A moment hierarchy for Ni₁₂ as an elongated pentagonal bipyramid

All 12 sites are Ni²⁺ (s = 1). H = Σ J Sᵢ·Sⱼ over 25 bonds (model values, cm⁻¹):
J = 8 on the path 1–2–…–5, the path 6–7–…–10, 1–5, 1–6, 1–11, 2–7, 2–11, 3–8, 3–11, 4–9, 4–11, 5–10, 5–11, 6–10, 6–12, 7–12, 8–12, 9–12, 10–12
It has 531,441 states and 20 site symmetries. Enclose its ground-state energy E₀.

Bounds are rounded outwards (lower ones down, upper ones up). Gaps and percentages come from the printed bounds.

Luttinger–Tisza. As a matrix, J + diag(μ) ⪰ 0 for μ = 20.95 on {1…10} and 11.06 on {11,12}. Then H + ½Σ μSᵢ² is a sum of squares, and E₀ ≥ −½Σ μ s(s+1) = −½(10×20.95×2 + 2×11.06×2) ≥ −231.62. With s² instead, unentangled states have ⟨H⟩ ≥ −115.81.

Or split H into solvable pieces and their symmetry images, and add up the minima. S(A) sums the spins on the sites A:
  4 S(1,7)·S(2,6) ≥ −4×2×(2 + 1) = −24; likewise S(1,10)·S(5,6), S(2,8)·S(3,7), S(3,9)·S(4,8) and S(4,10)·S(5,9)
  2 S(1,2,11)² ≥ 0 [10 images]
Pairs in several pieces get their full J: 2×4 = 8 on 1–2, 1–6, 1–11 (and pairs equivalent by symmetry). Subtract the squares' s(s+1) terms, 60×2 = 120. So E₀ ≥ −5×24 − 120 = −240. Luttinger–Tisza's optimum would make 4 S(1,7)·S(2,6) ≈ −26.7, below its minimum.

From above, couple spins of sizes a and b to c (a ⊗ b → c), step by step. In a coupled state Sᵢ acts as gᵢS(A) (projection theorem), with g = 1 at first. Joining A to B adds the energy K times the product S(A)·S(B), where K = Σ J gᵢgⱼ over the bonds between them:
  Align S(1,10) to 2: g = 1/2.
  Align S(2,4) to 2: g = 1/2.
  Align S(5,6) to 2: g = 1/2.
  Align S(7,9) to 2: g = 1/2.
  S(2,4) with S₁₁, 2 ⊗ 1 → 1: product (2 − 6 − 2)/2 = −3, K = 2×8×(1/2) = 8, energy −24; g scales by (6 − 3)/2 = 3/2 and −1/2.
  S(1,10) with S(5,6), 2 ⊗ 2 → 0: product (0 − 6 − 6)/2 = −6, K = 4×8×(1/2)×(1/2) = 8, energy −48.
  S(7,9) with S₁₂, 2 ⊗ 1 → 1: product (2 − 6 − 2)/2 = −3, K = 2×8×(1/2) = 8, energy −24; g scales by (6 − 3)/2 = 3/2 and −1/2.
  S₃ with S(7,9,12), 1 ⊗ 1 → 2: product (6 − 2 − 2)/2 = 1, K = 0, energy 0; g scales by 1/2 and 1/2.
  S(2,4,11) with S₈, 1 ⊗ 1 → 2: product (6 − 2 − 2)/2 = 1, K = 0, energy 0; g scales by 1/2 and 1/2.
  S(2,4,8,11) with S(3,7,9,12), 2 ⊗ 2 → 0: product (0 − 6 − 6)/2 = −6, K = 4×8×(3/8)×(1/2) + 2×8×(3/8)×(3/8) + 8×(1/2)×(1/2) + 2×8×(−1/4)×(1/2) = 8.25, energy −49.5.
So E₀ ≤ −2×24 − 48 − 49.5 = −145.5, with S = 0.

Matrix-product states of spin 0 keeping 10, 30, 100 and 141 multiplets (2 s) certify E₀ ≤ −152.45, −157.13, −159.53 and −159.54. From below, minimize ⟨H⟩ over moments that obey ⟨O†O⟩ ≥ 0 for O in a growing span of operators, and two commutator conditions that any ground state meets. Quadratics are Sᵢ·Sⱼ, Sᵢ×Sⱼ and the symmetric traceless tensors SᵢᵃSⱼᵇ (also with i = j). Gaps are relative to the best trial energy, −159.54:
  the identity and the 12 spins, which is Luttinger–Tisza with the best μ (8 moments, <0.1 s): E₀ ≥ −231.56, gap 45%
  + quadratics on the 25 bonds (83 moments, <0.1 s): E₀ ≥ −168.18, gap 5.4%
  + quadratics on 55 pairs within distance 2 (154 moments, 0.2 s): E₀ ≥ −166.92, gap 4.6%
  + quadratics on all 66 pairs (155 moments, 0.2 s): E₀ ≥ −166.78, gap 4.5%
  + ⟨[H, Sᵢ·Sⱼ×Sₖ]⟩ = 0 (155 moments, 0.1 s): E₀ ≥ −166.70, gap 4.5%
  + ⟨[O†, [H, O]]⟩ ≥ 0 (155 moments, 0.8 s): E₀ ≥ −165.39, gap 3.7%
  + Sᵢ(Sⱼ·Sₖ) and Sᵢ·Sⱼ×Sₖ on connected sites (1166 moments, 4 s): E₀ ≥ −161.82, gap 1.4%
So −13.485 ≤ E₀/12 ≤ −13.295. Entanglement gains at least −115.81 + 159.54 = 43.73 cm⁻¹, and the enclosure's width, 2.28, is 5.2% of that.

The quadratics gain 64.78 in reaching −166.78. That bound falls to −171.86 (8% of the gain lost) without Sᵢ·Sⱼ, falls to −199.18 (50% of the gain lost) without Sᵢ×Sⱼ and falls to −166.92 (under 1% of the gain lost) without the tensors.

Uncertified mean ⟨Sᵢ·Sⱼ⟩ in the last relaxation (trial state in brackets), for 65 of the 66 pairs:
  distance 1: −0.848 (−0.835) on 10 pairs like 1–2, −1.398 (−1.429) on 5 pairs like 1–6, −0.476 (−0.444) on 10 pairs like 1–11
  distance 2: 0.347 (0.313) on 10 pairs like 1–3, 0.618 (0.607) on 10 pairs like 1–7, 0.306 (0.311) on 10 pairs like 1–12
  distance 3: −0.333 (−0.303) on 10 pairs like 1–8
The pieces' gap of 50% arises as the trial state's unrounded correlations give 4 S(1,7)·S(2,6) ≈ −18.1 against −24 and 2 S(1,2,11)² ≈ 5.1 against 0.

With ⟨H⟩ at most the trial energy, quadratics and commutators certify that in any ground state ⟨Sᵢ·Sⱼ⟩, averaged over the 10 pairs like 1–11, is in [−0.651, −0.272], out of [−2, 1]. Likewise S(S+1) ≤ 2.9, so the total spin is at most 1.